Ising model on the triangular lattice, with J₁, J₂ and Y

The infinite triangular lattice consists of the integer points (x, y), with metric R² = x² + xy + y². Each site has a spin σ = ±1, and H = Σ J σᵢσⱼ + Σ Y σᵢσⱼσₖσₗ, counting each pair once, with couplings labelled by symmetry class. Y acts on every image of the rhombus (0,0), (1,0), (0,1), (1,1) (3 per site).

class | R² | example | pairs per site
1 | 1 | (0,0) to (1,0) | 3
2 | 3 | (0,0) to (1,1) | 3

Bound the ground-state energy per site, E₀, for (J₁, J₂, Y) = (3, 3, 2), (−8, 4, 1), (10, 2, 3), (4, 3, −1) and (4, −2, 1).

With spatial averages C = ⟨σᵢσⱼ⟩ and U = ⟨σᵢσⱼσₖσₗ⟩, the energy per site is E = 3J₁C₁ + 3J₂C₂ + 3YU. An inequality that holds in every state of a small cluster can be averaged over all the cluster's symmetry images. That makes it a linear constraint on these moments in any configuration, periodic or not. Below, a, b, c, … are the values on a cluster's sites, in order, and brackets give the classes of their pairs. Each step adds a constraint that the last optimum violates, and minimizes E again. The steps were picked from a wider search, with the final certificate known.

For (3, 3, 2), E = 9C₁ + 9C₂ + 6U. Term by term, E ≥ −24 at the moments (C₁, C₂, U) = (−1, −1, −1).
On the equilateral triangle a (2,0), b (0,1), c (1,2) [all pairs in class 2], ⟨(a+b+c)²⟩ = 3 + 6C₂ ≥ 1, as the sum is odd, so L₁ = 1 + 3C₂ ≥ 0. It was −2 at the last optimum; now linear programming gives E ≥ −18 at (−1, −1/3, −1).
On the equilateral triangle a (0,0), b (1,0), c (0,1) [all pairs in class 1], (a+b+c)² ≥ 1 gives L₂ = 1 + 3C₁ ≥ 0. It was −2; now E ≥ −12 at (−1/3, −1/3, −1).
On the rhombus a (0,0), b (1,0), c (0,1), d (1,1) [ab, ac, bc, bd, cd in class 1; ad in 2; abcd in U], ⟨(1−a)(1−b)(1−c)(1−d) + (1+a)(1+b)(1+c)(1+d)⟩ = 2 + 10C₁ + 2C₂ + 2U, so L₃ = 1 + 5C₁ + C₂ + U ≥ 0. It was −2; now E ≥ −42/5 at (1/15, −1/3, −1).
On the sites of L₃, ⟨(1−a)(1+b)(1+c)(1−d) + (1+a)(1−b)(1−c)(1+d)⟩ = 2 − 6C₁ + 2C₂ + 2U, so L₄ = 1 − 3C₁ + C₂ + U ≥ 0. It was −8/15; now E ≥ −7 at (0, −1/3, −2/3).
The certificate is E + 7 = L₁ + (27/8)L₃ + (21/8)L₄, in which no term is negative. From above, a search of periodic cells suggests σ = −1 only at (0,0), (1,0), (1,1), (1,3), with periods (2,0), (−2,4) (8-site cell). Per cell 12 of 24 and 16 of 24 pairs are antiparallel, which matches the optimum, so E₀ = −7.
Relative to the ordering energy (a uniformly random configuration’s energy minus this one’s), 7, the gap went 243%, 157%, 71%, 20%, 0, and dropping one constraint reopens it to 29% (L₁), 71% (L₃) or 20% (L₄). For general couplings the multipliers are J₂ − Y on L₁, (3J₁ + 9Y)/8 on L₃ and (15Y − 3J₁)/8 on L₄. Varying J₂ alone, the proof holds for J₂ ≥ 2. Below 2 the structure is beaten by σ = +1 only at (0,0), with periods (2,0), (0,2) (4-site 2×2 cell), with moments (0, 0, −1).

For (−8, 4, 1), E = −24C₁ + 12C₂ + 3U. With L₁ to L₄, E ≥ −43/3 at (5/9, −1/3, 1).
On (0,0), (1,0), (1,1) [ab, bc in 1; ac in 2], (a−b+c)² ≥ 1 gives L₅ = 1 − 2C₁ + C₂ ≥ 0. It was −4/9; now E ≥ −11 at (1/3, −1/3, 1/3).
The certificate is E + 11 = (1/2)L₁ + 3L₄ + (15/2)L₅. Take σ = −1 only where y ≡ 0, 1 mod 4 (4-site cell). Per cell 4 of 12 and 8 of 12 pairs are antiparallel, which matches the optimum, so E₀ = −11.
Relative to the ordering energy, 11, the gap went 30%, 0, and dropping one constraint reopens it to 9.1% (L₁), 36% (L₄) or 30% (L₅). As U = 1/3 + (1/6)L₁ + L₄ − (3/2)L₅, any configuration within ε of E₀ has 1/3 − (1/5)ε ≤ U ≤ 1/3 + (1/3)ε.

For (10, 2, 3), E = 30C₁ + 6C₂ + 9U. With L₁ to L₅, E ≥ −9 at (−1/5, 1, −1).
The certificate is E + 9 = 6L₃ + 3(1 + U). Take σ = +1 only at (0,0), with periods (2,0), (0,2) (4-site 2×2 cell). Per cell 6 of 12 and 6 of 12 pairs are antiparallel, and the moments are (0, 0, −1), so E₀ = −9.
Relative to the ordering energy, 9, dropping one constraint reopens the gap to 133% (L₃). The simpler choice of σ = +1 only where x − y ≡ 0 mod 3 (3-site √3×√3 cell) has moments (−1/3, 1, −1/3), so the certificate's nonzero term is 1 + U = 2/3, and it lies 3·(2/3) = 2 above the lower bound.

For (4, 3, −1), E = 12C₁ + 9C₂ − 3U. With L₁ to L₅, E ≥ −10 at (−1/3, −1/3, 1).
The certificate is E + 10 = 3L₁ + 4L₂ + 3(1 − U). Take σ = −1 only where y ≡ 0 mod 2 (2-site cell). Per cell 4 of 6 and 4 of 6 pairs are antiparallel, which matches the optimum, so E₀ = −10.
Relative to the ordering energy, 10, dropping one constraint reopens the gap to 44% (L₁). Dropping just L₂ costs nothing. For general couplings the multipliers are J₂ on L₁, J₁ on L₂ and −3Y on (1 − U). Varying J₂ alone, the proof holds for J₂ ≥ 0.

For (4, −2, 1), E = 12C₁ − 6C₂ + 3U. With L₁ to L₅, E ≥ −57/5 at (−1/5, 1, −1).
On the rhombus a (0,0), b (1,0), c (0,1), d (1,1), add these lines, whose means follow the arrows:
  −bc → −C₁
  −ad → −C₂
  abcd → U
Over 2⁴ states the least sum is −1, so L₆ = 1 − C₁ − C₂ + U ≥ 0. It was −4/5; now E ≥ −11 at (−1/3, 1, −1/3).
The certificate is E + 11 = 5L₂ + 3L₆ + 3(1 − C₂). Take σ = +1 only where x − y ≡ 0 mod 3 (3-site √3×√3 cell). Per cell 6 of 9 and 0 of 9 pairs are antiparallel, which matches the optimum, so E₀ = −11.
Relative to the ordering energy, 11, the gap went 3.6%, 0, and dropping one constraint reopens it to 3.6% (L₆). Dropping just L₂ costs nothing. The simpler choice of σ = −1 only where y ≡ 0 mod 2 (2-site cell) has moments (−1/3, −1/3, 1), so the certificate's nonzero terms are L₆ = 8/3 and 1 − C₂ = 4/3, and it lies 3·(8/3) + 3·(4/3) = 12 above the lower bound.

The searches whose results were kept took 0.5 s.